A moment bootstrap for the t–J–V model on the diamond chain with flux π at n = 5/9

Spin-½ electrons move on an infinite one-dimensional lattice with sites A, B and C in each cell, and the operators c are projected so that no site is doubly occupied. Each cell's bonds, with the far end's cell offset in brackets, are A–B, A–C, B–A(1), with t = 1; C–A(1), with t = −1. Coordination numbers are 4 for A, and 2 for B and C.

  H = Σ_bonds [−t T_ij + V n_i n_j + J(S_i·S_j − (1/4) n_i n_j)],

with T_ij = Σ_σ (c†_iσ c_jσ + h.c.), n_i = n_i↑ + n_i↓ and S_i the spin at i. Here V = 3 and J = 0.4. There are n = 5/9 electrons per site, or 5/3 per cell, and e is the ground-state energy per site. Which families of operators raise the lower bound on e most?

Bounds on e are rounded outwards (lower ones down, upper ones up). Gaps and percentages come from the rounded bounds.

For any operators O_a, the matrix ⟨O_a† O_b⟩ is positive semidefinite. The expectation values (moments) of a ground state averaged over the symmetries of H obey this. So the least energy of all symmetric moments that do, and that have the given density, is a lower bound, which a sum of squares certifies. Symmetries may change signs of c, so within a type a hopping on a bond of opposite t counts with a minus sign. Sites are named by position, so B1 is site B of cell 1. The equations of motion
  [c↑(A1), H] = −[c↑(B0) + c↑(B1) + c↑(C1)] + c↑(C0) + 2.9 [n(B0) + n(C0) + n(B1) + n(C1)] c↑(A1) + 0.2([S(B0) + S(C0) + S(B1) + S(C1)]·σ c(A1))↑ + 0.5 n(A1) [c↑(B0) + c↑(B1) + c↑(C1)] − (S(A1)·σ [c(B0) + c(B1) + c(C1)])↑ − 0.5 n(A1) c↑(C0) + (S(A1)·σ c(C0))↑,
  [c↑(B0), H] = −[c↑(A0) + c↑(A1)] + 2.9 [n(A0) + n(A1)] c↑(B0) + 0.2([S(A0) + S(A1)]·σ c(B0))↑ + 0.5 n(B0) [c↑(A0) + c↑(A1)] − (S(B0)·σ [c(A0) + c(A1)])↑
suggest which O to try, with σ the Pauli matrices.

Positive density matrices on single bonds, kept throughout, give e ≥ −1.2571. At that optimum the amplitudes g = ⟨c†_i↑ c_j↑⟩ around site A have Σg² = 4 × 0.2357² ≈ 0.222, above Pauli's limit ⟨n↑⟩(1 − ⟨n↑⟩) = 0.167 × 0.833 ≈ 0.139. Operators are taken from windows: those of radius 0 to 5, counted in bonds, around the sites A0 B0 hold 2, 6, 9, 12, 15 and 18 sites. Taking as O every c_i and c†_i in the largest window gives −0.7951. That optimum has Σg² = 4 × 0.149² ≈ 0.089. The site is empty, spin up or spin down with probabilities 0.667, 0.1665 and 0.1665, and Cauchy–Schwarz limits Σg² to 0.667 × 0.1665 ≈ 0.111.

Upper bounds come from trial states. Uncorrelated sites, filled at random, have energy 290/243. A Fermi sea with one fixed spin direction on each site in a quadrupled cell (a net spin of 0.28 per site, densities that differ by up to 0.40 on equivalent sites) gives e ≤ −0.1852. Matrix-product states of bond dimension 16 and 40 give e ≤ −0.2176 and −0.2265. Large domains of trial states with densities 1/3 and 2/3 give e ≤ −0.2583. A gap is the distance from a lower bound to −0.2583, relative to the energy 290/243 + 0.2583 ≈ 1.4517 gained over the uncorrelated sites.

Each round now tries every remaining family and keeps the best. One-site operators fill the window of radius 4, and the others that of radius 3, which has 14 bonds. Here a pair i, j is a bond; a triple i, j, k is any three connected sites; l is two bonds from i; ñ_i = n_i − 2/3. Adjoints and all spin components are included. The 5-site ρ is the density matrix of the sites A0 B0 C0 A1 B1. A ground state also has ⟨[H, O]⟩ = 0, which is tried for number-conserving O of low degree whose equation needs no new moments. Each entry is the rise of the rounded lower bound, in percent of the distance 0.5368 from −0.7951 to the upper bound, and 0 stands for anything under 0.05.
family | new moments at first | round 1 | round 2 | round 3 | round 4 | round 5
{n_i, S_i, c†_i c_j} | 145 | 64.8 | 7.5 | 4.2 | 0 | 0
c_i c_j | 38 | 31.0 | 2.0 | 0.1 | 0 | 0
ñ_i c_j | 103 | 65.8 | 8.2 | kept | kept | kept
S_i c_j | 152 | 32.5 | 2.4 | 4.5 | kept | kept
S_i S_j | 52 | 0 | 0 | 0 | 0 | 0
ñ_i ñ_j | 23 | 0 | 0 | 0 | 0 | 0
c_i c_j c_k | 307 | 0 | 4.4 | 0.2 | 0 | 0
S_i c_l | 250 | 0.7 | 0 | 0.3 | 0.2 | kept
S_i S_l | 91 | 0 | 0 | 0 | 0 | 0
5-site ρ | 519 | 84.5 | kept | kept | kept | kept
⟨[H, O]⟩ = 0 | 0 | no equations | 2.5 | 0.3 | 0.2 | 0.2
Once 5-site ρ is in, the gain from c_i c_j c_k grows from 0% to 4.4%. Once 5-site ρ is in, the gain from ⟨[H, O]⟩ = 0 grows from 0% to 2.5%. Most of what ñ_i c_j offered in round 1 is also supplied by 5-site ρ. Most of what {n_i, S_i, c†_i c_j} offered in round 1 is also supplied by 5-site ρ.

In the ladder each row adds to those above it. The last columns are some uncertified means at one optimum. Sums and limits use their unrounded values.
added | moments | largest matrix | seconds for this solve alone | lower bound | gap | T_ij | S_i·S_j | n_i n_j | Σg² | its Cauchy–Schwarz limit
bonds only | 5 | 2 | <0.1 | −1.2571 | 69% | 0.943 | 0.000 | 0.000 | 0.222 | 0.111
c_i | 20 | 18 | <0.1 | −0.7951 | 37% | 0.596 | 0.000 | 0.000 | 0.089 | 0.111
5-site ρ | 539 | 30 | 0.5 | −0.3414 | 5.7% | 0.391 | −0.00001 | 0.047 | 0.038 | 0.082
ñ_i c_j | 611 | 46 | 0.6 | −0.2973 | 2.7% | 0.338 | −0.002 | 0.040 | 0.029 | 0.081
S_i c_j | 783 | 74 | 1 | −0.2734 | 1.0% | 0.305 | −0.006 | 0.035 | 0.023 | 0.077
S_i c_l | 1288 | 112 | 3 | −0.2721 | 0.95% | 0.303 | −0.004 | 0.035 | 0.023 | 0.077
⟨[H, O]⟩ = 0 | 1288 | 112 | 3 | −0.2709 | 0.87% | 0.305 | −0.003 | 0.036 | 0.023 | 0.076
all the others at once | 1991 | 112 | 8 | −0.2703 | 0.83% | 0.304 | −0.003 | 0.035 | 0.023 | 0.075

From the bound −0.2709 after round 5, leaving out ñ_i c_j costs 0.0401; c_i costs 0.0387; 5-site ρ costs 0.0289; S_i c_j costs 0.0232; S_i c_l costs 0.0014; ⟨[H, O]⟩ = 0 costs 0.0012.

The gap 0.0120 of the best bound splits among the terms of H by the difference of their uncertified means (each T as on the first bond of its type):
term | coefficient per site | mean in the bound | in the best trial state | part of the gap
T_ij | −4/3 | 0.30433 | 0.30053 | 0.0051
S_i·S_j | 8/15 | −0.00285 | −0.00124 | 0.0009
n_i n_j | 58/15 | 0.03545 | 0.03699 | 0.0060

Result: −0.2703 ≤ e ≤ −0.2583, a gap of 0.83%. The best single-domain mean-field energy found, −0.1852, is too high by 0.0731 to 0.0851.